Three bosons in a harmonic trap with a barrier, in one dimension

Three bosons (ħ = m = 1) move in the continuum on the whole line, in the potential v(x) = 0.125x² + exp(−x²). They have the Rydberg-dressed repulsion w(r) = 1/[1 + (r/2)⁶]. E is the lowest level, and E′ the second level.

Bounds, including those on orbital energies, are rounded outwards (lower ones down, upper ones up). Gaps come from the printed numbers.

Cutting the line at ±8 with Neumann conditions can only lower E, and v ≥ 8.000 outside. With one, two or three particles out there, their repulsion dropped and the rest bounded as below, the energy is at least 1.776 + 8.000 = 9.776, 0.717 + 2 × 8.000 = 16.717 or 3 × 8.000 = 24.000. So a lower bound for |x| < 8 holds on the whole line, up to 9.776.

Inside the cuts, orbitals 1 to 5 have energies of at least 0.717, 0.910, 1.494, 1.895, 2.402. Dropping w gives E ≥ 3 × 0.717 = 2.151.

A preliminary trial state gives E ≤ 3.49. Bazley's inequality w ≥ P[P(w + c)⁻¹P]⁻¹P − c holds for any projection P and shift c > 0. If P keeps the orbital products with energy under the cutoff 3.49 + 3c, all others stay at or above 3.49, and a finite matrix gives the bound. Projected singly, the pairs in the orbitals (1,1,1), even or odd under exchange, would trade means for harmonic means:
pair | number | ⟨w⟩ | 1/⟨1/(w + 0.2)⟩ − 0.2
(1,1) even | 3 | 0.634 | 0.358
First order is about 2.151 + 3 × 0.634 ≈ 4.053. The cutoff 4.09 keeps 14 states and gives 3.451. The best trial state's main configurations in the first eight orbitals have these uncertified weights.
orbitals | energy | in that matrix's lowest state | in the best trial state
(1,1,1) | 3 × 0.717 = 2.151 | 0.5746 | 0.5755
(1,2,2) | 0.717 + 2 × 0.910 = 2.537 | 0.2266 | 0.2195
(1,1,3) | 2 × 0.717 + 1.494 = 2.928 | 0.1882 | 0.1781
(1,2,4) | 0.717 + 0.910 + 1.895 = 3.522 | 0.0090 | 0.0134
(1,1,5) | 2 × 0.717 + 2.402 = 3.836 | 0.0016 | 0.0034
(2,3,4) | 0.910 + 1.494 + 1.895 = 4.299 | left out | 0.0031
(2,2,5) | 2 × 0.910 + 2.402 = 4.222 | left out | 0.0026
all others | – | under 0.0005 | 0.0044

Rayleigh–Ritz with walls at ±8 gives upper bounds, and gaps are relative to w's effect, 1.33.
c | cutoff | Neumann states | lower | upper | gap | time
0.2 | 4.09 | 14 | 3.451 | 3.503 | 3.9% | 50 ms
0.7 | 5.59 | 40 | 3.4776 | 3.4873 | 0.73% | 60 ms
1.5 | 7.99 | 121 | 3.4835 | 3.4857 | 0.17% | 80 ms
3 | 12.49 | 460 | 3.48490 | 3.48505 | 0.011% | 0.19 s
5 | 18.49 | 1333 | 3.484988 | 3.485017 | 0.0022% | 1.9 s
So 3.484988 ≤ E ≤ 3.485017. The trial state has ⟨Σw⟩ ≈ 1.06 and largest natural occupations 2.462, 0.477, 0.056, 0.003.

The same method encloses the other states.
state | bound without w (inside the cuts) | main orbitals and weight | lower | upper | minus E
second level | 2.344 | (2,2,2), 66% | 3.759706 | 3.759735 | [0.274689, 0.274747]
third level | 2.537 | (1,1,4), 59% | 4.281610 | 4.281642 | [0.796593, 0.796654]

Other repulsions give:
w | E | E′ − E
0.1/[1 + (r/2)⁶] | [2.33327, 2.33328] | [0.23834, 0.23837]
0.25/[1 + (r/2)⁶] | [2.57036, 2.57038] | [0.28299, 0.28304]
0.5/[1 + (r/2)⁶] | [2.90980, 2.90986] | [0.28996, 0.29009]
1.5/[1 + (r/2)⁶] | [3.97961, 3.97992] | [0.28103, 0.28163]